Lower bounds from smaller clusters, for charges (−2, −2, −1, +5) of masses (5, 5, 2, 1) in a plane

Four point charges move in a continuous plane, with H = Σ pᵢ²/2mᵢ + Σᵢ<ⱼ qᵢqⱼ/rᵢⱼ and ħ = 1. Particles 1 to 4 have charges −2, −2, −1, +5 and masses 5, 5, 2, 1. E is the bottom of the spectrum, at zero total momentum, with identical particles symmetric in space. Labels such as 14 name groups of particles. Bound E by splitting H.

Bounds are rounded outwards (lower ones down, upper ones up). Gaps, and percentages of them, come from the printed numbers.

If H is split into pieces, E is at least the sum of their ground energies. An attraction −g/r with kinetic energy νk²/2, where the momentum k is conjugate to the separation, has the ground energy −2g²/ν. An isolated pair has ν = 1/mᵢ + 1/mⱼ:
attracting pairs | g | ν | energy alone
14, 24 | 10 | 1.2 | −500/3
34 | 5 | 1.5 | −100/3

Drop the repulsions (12, 13, 23) and divide each particle's kinetic energy equally among its attractions. Rounded down, the pairs get ν₁₄ = ν₂₄ = 8/15; ν₃₄ = 5/6, so E ≥ −2[2 × 100/(8/15) + 25/(5/6)] = −810.00. Better, particle 4 gives 0.5 to 14 and 0.5 to 24. Then ν₁₄ = ν₂₄ = 0.7; ν₃₄ = 0.5, and E ≥ −2[2 × 100/0.7 + 25/0.5] ≥ −671.43.

At zero total momentum p₁ can be eliminated, and any combination Σcₙpₙ with cⱼ − cᵢ = 1 (and c₁ = 0) is conjugate to the separation of i and j. A semidefinite program picks
k₁₄ = 0.468p₂ + 0.394p₃ + p₄, ν₁₄ = 0.913
k₂₄ = −0.468p₂ − 0.074p₃ + 0.532p₄, ν₂₄ = 0.913
k₃₄ = −0.816p₃ + 0.184p₄, ν₃₄ = 0.829
To three decimals, Σνk² is 0.4p₂² + 0.699p₃² + 1.199p₄² + 0.4p₂·p₃ + 0.4p₂·p₄ + 0.399p₃·p₄, and twice the kinetic energy is 0.4p₂² + 0.7p₃² + 1.2p₄² + 0.4p₂·p₃ + 0.4p₂·p₄ + 0.4p₃·p₄. Unrounded, the latter minus the former is positive semidefinite. So E ≥ −2[2 × 100/0.913 + 25/0.829] ≥ −498.43.

A triple can also keep part of a repulsion. Each takes a positive part of the kinetic form, which fixes its three ν (rounded here, with their shares of the isolated values; the rest of each is spent in triples that lack that pair). Its energy is at least inf (hφ)/φ for its Hamiltonian h and any φ > 0 (Barta). Here log φ is a polynomial of 255 terms in compactified distances, and Bernstein expansions verify the infimum. With optimized shares:
124: potential −8.7/r₁₄ − 8.7/r₂₄ + 4/r₁₂, with ν₁₄ = 1.037 (86%), ν₂₄ = 1.037 (86%), ν₁₂ = 0.295 (74%). Its pair 14 alone would have −146.0, and the triple is above −248.625.
134 (and likewise 234): potential −1.3/r₁₄ − 2.5/r₃₄ + 2/r₁₃, with ν₁₄ = 0.1406 (12%), ν₃₄ = 0.4925 (33%), ν₁₃ = 0.2214 (32%). Its pair 34 alone would have −25.38, and the triple is above −28.331.
So E ≥ −248.625 − 2 × 28.331 ≥ −305.29.

From above, 200 correlated Gaussians give E ≤ −296.32, in ball arithmetic. Relative to that energy:
pieces | E ≥ | gap | seconds
pairs, equal shares | −810.00 | 173% | –
pairs, tuned shares | −671.43 | 127% | –
pairs, mixed momenta | −498.43 | 68% | 0.01
triples | −305.29 | 3.0% | 130
Thus −305.29 ≤ E ≤ −296.32, from the row for triples. Triples close 96% of the gap that pairs leave.

The rest is uncertified. The triples' own trial energies add up to −302.27, so up to about 34% of their gap comes from bounding them, and the rest from the splitting. With the repulsions dropped, the best triples would give about −476. In the Gaussian state the repulsion is 88.4 (12) and 28.4 (13, 23), or 58% of the pairs' gap of 202.11. Each triple's mean in that state exceeds its bound. The last column is the loss, relative to |E|, of the best splitting without that triple and its copies.
triple | mean | excess, over all copies | loss without it
124 | −246.182 | 2.443 | 44%
134 (×2) | −25.071 | 6.520 | 19%

The relaxations' optimal ⟨1/r⟩, beside the Gaussian state's:
pairs | coupling | pairs' optimum | triples' optimum | Gaussians
12 | +4 | dropped | 21 | 22.1
13, 23 | +2 | dropped | 7.9 | 7.11
14, 24 | −10 | 43.8 | 33 | 33.5
34 | −5 | 24.1 | 11 | 7.81